Confining the equilibrium size of ²Σu⁺ in three electrons on charges 3/2, 2 and 3/2 (line)

Three electrons move in the continuum around fixed point charges: X(1), X(2) and X(3) lie on a line in that order, with spacing R. In atomic units Ĥ = h₁ + h₂ + h₃ + 1/r₁₂ + 1/r₁₃ + 1/r₂₃ + C/R, with h = −∇²/2 − (3/2)/r_X(1) − 2/r_X(2) − (3/2)/r_X(3). Here C/R is the centres' exact repulsion, so C is 2·3/1 + (9/4)/2 = 7.125. The point group is D∞h, of whose rotations about the z axis only multiples of 45° are used to sort the states. E(R) is the lowest level in ²Σu⁺ (transforming like z). Where is its minimum, with the shape held fixed?

Bounds are rounded outwards (lower ones down, upper ones up), and each chord's constant term comes from its rounded slope. Gaps and the percentage come from the printed numbers, and the gaps are rounded up.

At each size, h is replaced by certified lower bounds on its levels, and 1/r₁₂ by the smaller (Q r₁₂ Q)⁻¹ on a set Q of orbital pairs. That is Bazley's lower bound on E, and it also gives a ρ below the next level. A normalized ψ of K correlated Gaussians gives the upper bound λ, with residual r = (Ĥ − λ)ψ. For a shift c that makes Ĥ + c positive, (Ĥ − E)(Ĥ − ρ)/(Ĥ + c) ≥ 0. This weighted form of Temple's inequality puts E within the gap μ(ρ + c)/(ρ − λ) of λ, for a certified μ ≥ ⟨r|(Ĥ + c)⁻¹|r⟩, rounded up far enough to cover the rounding of λ. An uncertified scan with a small basis locates the well and guides the choice of sizes. At R = 2, where ρ = −3.371 and c = 17.238:

K | λ | weighted gap
16 | −3.999 | 0.0474·13.867/0.628 ≤ 1.047
32 | −4.019 | 0.0145·13.867/0.648 ≤ 0.311
64 | −4.0254 | 0.00398·13.867/0.6544 ≤ 0.0844
128 | −4.0269 | 0.000944·13.867/0.6559 ≤ 0.0200
256 | −4.02735 | 0.000170·13.867/0.65635 ≤ 0.00360

The well's lowest upper bound is U = −4.02735, at R = 2. Other sizes, each with its own c, can do with fewer Gaussians where they lie well above that:

R | Bazley | ρ | K | λ | weighted gap | best lower bound L | seconds
0.7 | −2.3206 | −1.113 | 16 | −2.190 | 0.0438·16.709/1.077 ≤ 0.680 | −2.3206 | 18
1.3 | −3.9370 | −2.778 | 128 | −3.8666 | 0.000822·14.042/1.0886 ≤ 0.0107 | −3.8773 | 77
1.65 | −4.0656 | −2.977 | 256 | −4.00363 | 0.000169·14.105/1.02663 ≤ 0.00233 | −4.00596 | 250
1.8 | −4.0971 | −3.187 | 256 | −4.02081 | 0.000168·13.955/0.83381 ≤ 0.00282 | −4.02363 | 240
2 | −4.0990 | −3.371 | 256 | −4.02735 | 0.000170·13.867/0.65635 ≤ 0.00360 | −4.03095 | 220
2.3 | −4.0915 | −3.570 | 256 | −4.02132 | 0.000159·13.833/0.45132 ≤ 0.00488 | −4.02620 | 220
2.4 | −4.0867 | −3.620 | 256 | −4.01766 | 0.000162·13.912/0.39766 ≤ 0.00567 | −4.02333 | 210
2.6 | −4.0758 | −3.701 | 256 | −4.00987 | 0.000150·14.059/0.30887 ≤ 0.00683 | −4.01670 | 200
2.9 | −4.0502 | −3.788 | 256 | −3.99935 | 0.000140·14.256/0.21135 ≤ 0.00945 | −4.00880 | 220
3.3 | −4.0396 | −3.872 | 256 | −3.9903 | 0.000122·14.469/0.1183 ≤ 0.0150 | −4.0053 | 200
3.5 | −4.0362 | −3.903 | 256 | −3.9885 | 0.000111·14.562/0.0855 ≤ 0.0190 | −4.0075 | 210
3.6 | −4.0352 | −3.916 | 256 | −3.9883 | 0.000104·14.605/0.0723 ≤ 0.0211 | −4.0094 | 190
3.8 | −4.0332 | −3.939 | 256 | −3.9894 | 9.49×10⁻⁵·14.686/0.0504 ≤ 0.0277 | −4.0171 | 210
4.2 | −4.0337 | −3.976 | 256 | −3.9975 | 6.80×10⁻⁵·14.828/0.0215 ≤ 0.0469 | −4.0337 | 180
5.4 | −4.0491 | −4.038 | 256 | −4.0434 | 1.78×10⁻⁵·15.143/0.0054 ≤ 0.0500 | −4.0491 | 130

Scaling lengths by R turns R²Ĥ into a kinetic energy plus R times a fixed potential, so R²E is concave and lies above its chords. Between sizes a and b, R²(E − U) is therefore at least its own chord less |U|(R − a)(b − R). Give each size with L > U the reach w = R√((L − U)/|U|), rounded down. By Cauchy–Schwarz, E stays above U between two sizes whose reaches add up to more than the step between them:

R | L − U | w | w + next w, against the step
0.7 | 1.70675 | 0.455 | 0.705 > 0.6
1.3 | 0.15005 | 0.25 | 0.37 > 0.35
1.65 | 0.02139 | 0.12 | 0.1747 > 0.15
1.8 | 0.00372 | 0.0547 | —
2 | −0.00360 | no reach | —
2.3 | 0.00115 | 0.0388 | 0.1146 > 0.1
2.4 | 0.00402 | 0.0758 | 0.2088 > 0.2
2.6 | 0.01065 | 0.133 | 0.329 > 0.3
2.9 | 0.01855 | 0.196 | 0.44 > 0.4
3.3 | 0.02205 | 0.244 | 0.489 > 0.2
3.5 | 0.01985 | 0.245 | 0.485 > 0.1
3.6 | 0.01795 | 0.24 | 0.431 > 0.2
3.8 | 0.01025 | 0.191 | —
4.2 | −0.00635 | no reach | —
5.4 | −0.02175 | no reach | —

For small R, uniting the centres and dropping the electrons' repulsion (1s² 2s, charge 5) gives E ≥ −28.125 + 7.125/R, which is at least 7.50 up to R = 0.2. Its reach there is 0.338, and 0.793 > 0.5 joins it to R = 0.7. Over R ≤ 3.8, then, E is lowest between R = 1.8 and 2.3 (±12%), which proves a local minimum. The chords there, rounded down to R²E ≥ 14.74859 − 15.43620R and 18.37486 − 17.24933R, keep E above −4.0390 and −4.0482, so that minimum is in [−4.0482, −4.02735]. E is at least −4.0053 at R = 3.3 and down to −4.0434 or less at 5.4, so a barrier separates the well from the latter size. Scaling a trial function of kinetic energy T from its own size a gives E(R) ≤ T(a/R)² + (λ − T)(a/R). That is weakest between R = 4.2 and 5.4, where T = 4.1227 and 4.2402, and keeps E below −3.949 all the way. So the barrier is between 0.02205 and 0.0992 high. The minimum is at least 0.2018 above separated centres with one 1s electron on a charge 2, one 1s electron on a charge 3/2 and one 1s electron on another charge 3/2 (−2 − 9/8 − 9/8 = −4.25). Bazley's bounds alone do not exceed U on both sides, at these sizes.